Cutting a C₂₀H₁₄ dianion with four hexagons into fragments: lower bounds in the Hubbard model

The neutral parent is C₂₀H₁₄, with the SMILES C=CC1=CC2=C3C(=C1)C(=C)C1=CC=CC=C1C3=CC=C2. Its 20 carbons, numbered in that order, have one π orbital each, and the 23 bonds are 1–2–…–8, 9–10, 11–12–…–20, 3–8, 5–20, 6–17, 7–9, 9–11 and 11–16. The Hamiltonian is H = −t Σ hᵢⱼ + U Σ nᵢ↑nᵢ↓, where hᵢⱼ = Σσ (c†ᵢσ cⱼσ + h.c.) hops along a bond. Here t = 1 and U = 8, so energies are in units of t.

We bound E₀, the lowest energy of this finite lattice model with 22 π electrons, using interacting pieces of at most six atoms.

Bounds are rounded outwards (lower ones down, upper ones up). Gaps and percentages come from the printed numbers.

From above, the best determinant found, with Sᶻ = 1, gives 8.303 and a matrix-product state of bond dimension 300 gives E₀ ≤ 5.279, with a hopping energy of −16.1. For a lower bound, put xᵢ = nᵢ − 1 and qᵢ = xᵢ²/2. Since Σxᵢ = 2, the on-site terms equal 8Σqᵢ + 8, and any multiple μ(Σxᵢ − 2) can be subtracted. If H is cut into pieces, E₀ is at least the sum of their lowest eigenvalues, each taken over all electron numbers N and spins S (Anderson's bound).

Start with the bonds. Each term is shared equally among those of the 23 pieces that contain it. Here μ = 3.6, which leaves a constant of 15.2. Like pieces share a row.

piece | how many | N, S | energy ≥
−h₁₂ + 8q₁ + 4q₂ − 3.6x₁ − 1.8x₂ | 1 | 3, 1/2 | −0.705
−h₂₃ + 4q₂ + (8/3)q₃ − 1.8x₂ − 1.2x₃ | 9 | 2, 0 | −0.953
−h₅₆ + (8/3)(q₅ + q₆) − 1.2(x₅ + x₆) | 7 | 2, 0 | −1.071
−h₉,₁₀ + (8/3)q₉ + 8q₁₀ − 1.2x₉ − 3.6x₁₀ | 1 | 2, 0 | −0.775
−h₁₂,₁₃ + 4(q₁₂ + q₁₃) − 1.8(x₁₂ + x₁₃) | 5 | 2, 0 | −0.829

So E₀ ≥ 15.2 − 0.705 − 9×0.953 − 7×1.071 − 0.775 − 5×0.829 = −6.499. The pieces' ground states disagree: ⟨q₂⟩ is 0.094 in {2, 3} but 0.275 in {1, 2} (the trial state has 0.048). Moving a little of a term to the piece where it contributes the higher energy raises the sum.

The next table tunes the shares, then adds a free-electron piece that spans the whole graph (its minimum is −Σ|one-electron levels|), and then lets overlapping pieces trade terms Sᵢ·Sⱼ, xᵢxⱼ and longer hops that cancel in the sum. Each entry has its own tuned μ. A piece that lies inside a larger one is dropped. A linking piece is a bond that those rings miss, with its neighbours if that makes at most six.

pieces | how many | atoms in each | equal | tuned | free piece | trades | gap/hopping energy | seconds
bonds | 23 | 2 | −6.42 | −6.22 | −3.86 | −3.86 | 57% | 6.1
stars (an atom and its neighbours) | 18 | 3–4 | 1.19 | 2.55 | 2.55 | 2.57 | 17% | 12
connected triples | 34 | 3 | −0.52 | 0.44 | 0.44 | 0.80 | 28% | 23
hexagons with linking pieces | 6 | 4–6 | 2.72 | 3.25 | 3.25 | 3.32 | 12% | 26
connected sets of four | 59 | 4 | 0.12 | 2.82 | 2.82 | 2.95 | 14% | 190
bonds with all their neighbours | 21 | 4–6 | 1.58 | 3.39 | 3.39 | 3.58 | 11% | 110

For the bonds with all their neighbours, the three steps remove 49%, 0% and 5% of the equal shares' gap.

Here is a whole certificate on the hexagons with linking pieces, with the shares from the column “tuned” rounded. Here μ = 2.5, which leaves a constant of 13. A piece's slack is its mean in the trial state less its bound.

piece | copies | N, S | energy ≥ | slack
−(h₁₂ + h₂₃) − 0.2(h₃₄ + h₃₈) + 8(q₁ + q₂) + 4.4q₃ + 0.8(q₄ + q₈) − 2.5(x₁ + x₂) − 1.5x₃ − 0.2(x₄ + x₈) | 1 | 5, 1/2 | −0.916 | 0.161
−0.8(h₃₄ + h₃₈) − (h₄₅ + h₇₈) − 0.6h₅₆ − 0.7h₆₇ + 3.6q₃ + 7.2(q₄ + q₈) + 4.2q₅ + 3.5q₆ + 4.7q₇ − x₃ − 2.3(x₄ + x₈) − 1.3x₅ − 1.1x₆ − 1.4x₇ | 1 | 7, 1/2 | −2.192 | 0.493
−0.4h₅₆ − (h₅,₂₀ + h₁₇,₁₈ + h₁₈,₁₉ + h₁₉,₂₀) − 0.5h₆,₁₇ + 3.8q₅ + 2.1q₆ + 3.7q₁₇ + 8(q₁₈ + q₁₉ + q₂₀) − 1.2x₅ − 0.6x₆ − 1.1x₁₇ − 2.5(x₁₈ + x₁₉ + x₂₀) | 1 | 6, 0 | −2.049 | 0.408
−0.3h₆₇ − 0.5h₆,₁₇ − 0.2(h₇₉ + h₉,₁₁) − 0.4h₁₁,₁₆ − h₁₆,₁₇ + 2.4q₆ + 1.3q₇ + 1.2q₉ + 1.5q₁₁ + 4.3(q₁₆ + q₁₇) − 0.8x₆ − 0.4(x₇ + x₉) − 0.3x₁₁ − 1.2x₁₆ − 1.4x₁₇ | 1 | 6, 0 | −1.317 | 0.507
−0.8(h₇₉ + h₉,₁₁) − h₉,₁₀ + 2q₇ + 6.8q₉ + 8q₁₀ + 2.1q₁₁ − 0.7x₇ − 2.1x₉ − 2.5x₁₀ − 0.6x₁₁ | 1 | 5, 1/2 | −1.132 | 0.308
−(h₁₁,₁₂ + h₁₂,₁₃ + h₁₃,₁₄ + h₁₄,₁₅ + h₁₅,₁₆) − 0.6h₁₁,₁₆ + 4.4q₁₁ + 8(q₁₂ + q₁₃ + q₁₄ + q₁₅) + 3.7q₁₆ − 1.6x₁₁ − 2.5(x₁₂ + x₁₃ + x₁₄ + x₁₅) − 1.3x₁₆ | 1 | 7, 1/2 | −2.226 | 0.234

So E₀ ≥ 13 − 0.916 − 2.192 − 2.049 − 1.317 − 1.132 − 2.226 = 3.168. The slacks add up to 2.111, which is this certificate's gap, and 24% of that lies in the piece on {6, 7, 9, 11, 16, 17}. The best entry in the table of all the cuts gives 3.58 ≤ E₀ ≤ 5.279.